Two fermions and an impurity in a one-dimensional trap

Two identical fermions A of mass 1 and an atom B of mass 3 move on a continuous line, each in a harmonic trap with ħ = ω = 1. Pairs repel by gδ(x − x′), with g(AB) = 0.5. E is the third level of odd parity of the internal motion, without the centre of mass's ½.

Bounds are rounded outwards (lower ones down, upper ones up). Gaps come from the printed numbers.

In mass-scaled coordinates this is a plane oscillator, where a pair of reduced mass μ makes a δ line of strength γ = g√μ: 0.5√(3/4) = 0.43301 for AB. Each ordering fills a wedge of angle φ, with cos²φ = (1/2) × (3/4)/1² = 3/8 (52.24°) for AAB and cos²φ = (3/4) × (3/4)/3² = 1/16 (75.52°) for ABA. Free levels are 2, 4, 4, 6, 6, 6, 8, 8, …, and hard cores on all three pairs give 3 + 180°/75.52° in ABA, so 4 ≤ E ≤ 5.384.

In the free states with (2, 1) and (0, 3) quanta along and across AA, √π V = 2 × 0.43301 × [[0.2686, 0.2283], [0.2283, 0.3760]] ≈ [[0.233, 0.198], [0.198, 0.326]], with eigenvalues 0.076 and 0.483, so first order estimates 4 + 0.483/√π = 4.273.

Weinstein weakens each line by letting it act on only n Hermite modes. With G their free resolvent, each negative eigenvalue of 1/γ + G(ε) is a level lifted above ε. Take ε = 4.06 and the mode x exp(−x²/2), which leaves 2.56 for the motion across. On one line G = Γ(−1.03)/2Γ(−0.53) = −4.6342. Between lines whose directions differ by θ, √π G = Σⱼ C(2j, j) 4⁻ʲ cos²ʲ⁻¹θ (cos²θ − 2j sin²θ)/(2j + 2 − ε):
AB and the other AB, θ = 180° − 75.52°: −√(1/16) × [−1/2.06 + (29/32)/0.06 − (177/2048)/1.94 − 0.00679/3.94 − 0.000497/5.94 + …], so the whole series gives G = −2.0554.
On the normalized difference of the AB modes, 1/γ + G = 2.3094 − 4.6342 + 2.0554 ≈ −0.27. Of three free levels under 4.06, two can stay, so E ≥ 4.06. At 4.11, 0.911 lifts zero of three, too few.

Rayleigh–Ritz with polynomials in each wedge's polar coordinates gives upper bounds. Gaps are relative to the shift from 4, about 0.236.
n | trial functions | lower | upper | gap | time
1 | hard cores | 4.06 | 5.39 | 564% | 40 ms
2 | 12 | 4.23 | 4.49 | 110% | 50 ms
4 | 40 | 4.236250 | 4.236269 | 0.0081% | 50 ms
8 | 84 | 4.2362572 | 4.2362584 | 0.00051% | 60 ms
16 | 180 | 4.23625816 | 4.23625835 | 8.1×10⁻⁵% | 90 ms
So 4.23625816 ≤ E ≤ 4.23625835.

The same methods enclose the other low levels of this symmetry.
level | free | bounds (lower at n = 8) | all cores hard
lowest | 2 | [2.266015, 2.266017] | 1 + 180°/75.52° ≈ 3.383 in ABA
second | 4 | [4.041341, 4.041342] | 1 + 180°/52.24° ≈ 4.446 in AAB
fourth | 6 | [6.034810, 6.034811] | 3 + 180°/52.24° ≈ 6.446 in AAB
fifth | 6 | [6.198462, 6.198464] | 5 + 180°/75.52° ≈ 7.383 in ABA
sixth | 6 | [6.247316, 6.247318] | 1 + 360°/52.24° ≈ 7.891 in AAB

Scaling all couplings:
g(AB) | lower at n = 16 | upper
0.05 | 4.0268112 | 4.0268113
0.25 | 4.1265697 | 4.1265698
1 | 4.4154304 | 4.4154315
5 | 5.005236 | 5.005254